Alignment of NCCCCN in 8 GW/cm²

Treat NCCCCN as a rigid linear rotor with B = 1.327 GHz. A nonresonant laser of 8 GW/cm², polarized linearly, acts on its polarizability anisotropy of 14 Å³ (B3LYP/def2-SVPD). The coupling is 0.3163 GHz per Å³·GW/cm². In units of B, rounded, with constants dropped and nuclear spin ignored,

H = J² − 26.7 cos²θ,

where θ is the angle between axis and field. The angular momentum J has projection M = 2 on the field. Bound the lowest energy E in this sector, and its ⟨cos²θ⟩. All claims are about this model, not about experiment.

Bounds, including derived ones and the tabulated min U and max U, are rounded outwards (lower ones down, upper ones up). Slacks come from the printed numbers.

Put c = cos θ and write the state's θ dependence as (1 − c²)f(c). Then H takes f to −(1 − c²)f″ + 6cf′ + (6 − 26.7c²)f. Dropping the derivatives gives E ≥ −20.70, from c = −1. The field-free state f = 1 has ⟨c⟩ = 0 and ⟨c²⟩ = 1/7, so E ≤ 2.186.

For f = exp(∫W dc) the local energy is

U = 6 − 26.7c² + 6cW − (1 − c²)(W′ + W²),

and Barta's inequalities put E between its least and greatest values on [−1, 1]. The least is concave in W, so finding a good polynomial W is a convex problem.

W = 4c gives U = 2 − 14.7c² + 16c⁴, with minima −1.38 at c = ±0.68.

W = 5.012c − 1.66c³ gives U ≈ 0.988 − 11.7561c² + 26.82c⁴ − 19.3954c⁶ + 2.7556c⁸, with minima −0.635 at c = ±0.57 and −0.588 at c = ±1.

W = 5.802c − 4.33c³ + 2.22c⁵ gives U ≈ 0.198 − 6.7592c² + 33.8385c⁴ − 70.3351c⁶ + 63.735c⁸ − 24.1536c¹⁰ + 4.9284c¹², with minima −0.270 at c = ±0.43 and −0.268 at c = ±0.81.

In the table, Ritz's upper bound uses a polynomial f of one degree more than W. Degree 25 gives E ≤ −0.16247360, which is 2.35 below the field-free state's energy. Slack is the distance from min U up to that bound, relative to 2.35. The moments are those of the dual optimum, an uncertified distribution on the lowest points of U.

degree of W | min U | slack | max U | Ritz | ⟨c²⟩ | time
1 | −1.4 | 53% | 3.3 | 0.08 | 0.434 | 40 ms
3 | −0.64 | 20% | 1.0 | −0.1569 | 0.397 | 60 ms
5 | −0.28 | 5.0% | 1.5 | −0.162433 | 0.373 | 80 ms
7 | −0.206 | 1.9% | −0.01 | −0.16247348 | 0.365 | 100 ms
9 | −0.1724 | 0.42% | 0.32 | −0.16247360 | 0.360 | 200 ms
11 | −0.1661 | 0.15% | −0.139 | −0.16247360 | 0.359 | 200 ms

The state of degree 25 has ⟨c²⟩ = 0.358. Altogether −0.1661 ≤ E ≤ −0.16247360, or about −0.2156 GHz for NCCCCN. Ritz's bound is at least as close as Barta's in every row.

E is concave in the coupling x = 26.7 of cos²θ, with slope −⟨cos²θ⟩. Lower bounds on either side (each from its own W), with the Ritz bound at x (rounded up), therefore enclose the slope. W of degree 1 gives E ≥ 2.4 at x = 16.7 and E ≥ −6.2 at 36.7, so (2.4 + 0.1)/10 ≤ ⟨cos²θ⟩ ≤ (−0.1 + 6.2)/10, or 0.25 ≤ ⟨cos²θ⟩ ≤ 0.61. W of degree 3 gives E ≥ 2.7 at x = 16.7 and E ≥ −5.1 at 36.7, so (2.7 + 0.1)/10 ≤ ⟨cos²θ⟩ ≤ (−0.1 + 5.1)/10, or 0.28 ≤ ⟨cos²θ⟩ ≤ 0.50. W of degree 11 gives E ≥ 0.186 at x = 25.7 and E ≥ −0.531 at 27.7, so (0.186 + 0.162)/1 ≤ ⟨cos²θ⟩ ≤ (−0.162 + 0.531)/1, or 0.348 ≤ ⟨cos²θ⟩ ≤ 0.369.

Gaps and ratios use the printed bounds unless stated. Intermediate decimals and uncertified values are each rounded from full precision. The final lower bound is the table's at degree 11.